Two coupled potential curves

(a) A particle on the line with two internal states has H = −d²/dx² + [[V₁, C], [C, V₂]] (ħ²/2m = 1), with V₁ = x² + 4x, V₂ = 9x² + 1 and C = x. Enclose its lowest energy E₀.
(b) As in (a), with C = 5x.

Bounds are rounded outwards (lower ones down, upper ones up). Gaps and percentages come from the rounded numbers as printed.

(a) Each channel obeys −d²/dx² ≥ W′ − W² with a W of its own. So with Uᵢ = Vᵢ + Wᵢ′ − Wᵢ², H ≥ E if U₁ > E and (U₁ − E)(U₂ − E) ≥ C² everywhere.

Take W₁ = x + 2 and W₂ = 1, and E = −25/8. Then
  U₁ − E = 1/8
  U₂ − E = 9x² + 25/8
  (U₁ − E)(U₂ − E) − C² = x²/8 + 25/64
so E₀ ≥ −25/8 = −3.125.

Upper bound. Put exp(−a(x − bᵢ)²/2) in channel i, with overlap exp(−a(b₁ − b₂)²/4). For a = 1, b₁ = −2 and b₂ = −3/2, the channels' energies are 1/2 + 1/2 − 4 = −3 and 1/2 + 9/2 + 85/4 = 105/4, and their coupling is −7e^(−1/16)/4. So E₀ ≤ 93/8 − √((117/8)² + 49e^(−1/8)/16) < −3.092.

So −3.125 ≤ E₀ ≤ −3.092, a gap of 3.3% of the height above the lower adiabatic curve's minimum (1.00). Numerically (uncertified) E₀ ≈ −3.0935. On the same scale the lower bound misses it by 3.2%, and the upper by 0.15%.

(b) Take W₁ = 11x/12 + 2 and W₂ = x/2 + 5/4, and E = −11/2. Then
  U₁ − E = 23x²/144 + x/3 + 29/12 = (23/144)(x + 24/23)² + 619/276
  U₂ − E = 35x²/4 − 5x/4 + 87/16
  (U₁ − E)(U₂ − E) − C² = 805x⁴/576 + 1565x³/576 − 871x²/256 − 29x/24 + 841/64 = (x + 2)²[(805/576)(x − 331/322)² + 62803/61824] + (1/128)(x + 181/9)² + 107/10368
so E₀ ≥ −11/2 = −5.5.

For a = 1, b₁ = −9/4 and b₂ = −2, the channels' energies are 1/2 + 1/2 − 63/16 = −47/16 and 1/2 + 9/2 + 37 = 42, and their coupling is −85e^(−1/64)/8. So E₀ ≤ 625/32 − √((719/32)² + 7225e^(−1/32)/64) < −5.253.

So −5.500 ≤ E₀ ≤ −5.253, a gap of 23% of the height above the lower adiabatic curve's minimum (1.08). Numerically (uncertified) E₀ ≈ −5.2621. On the same scale the lower bound misses it by 22%, and the upper by 0.84%.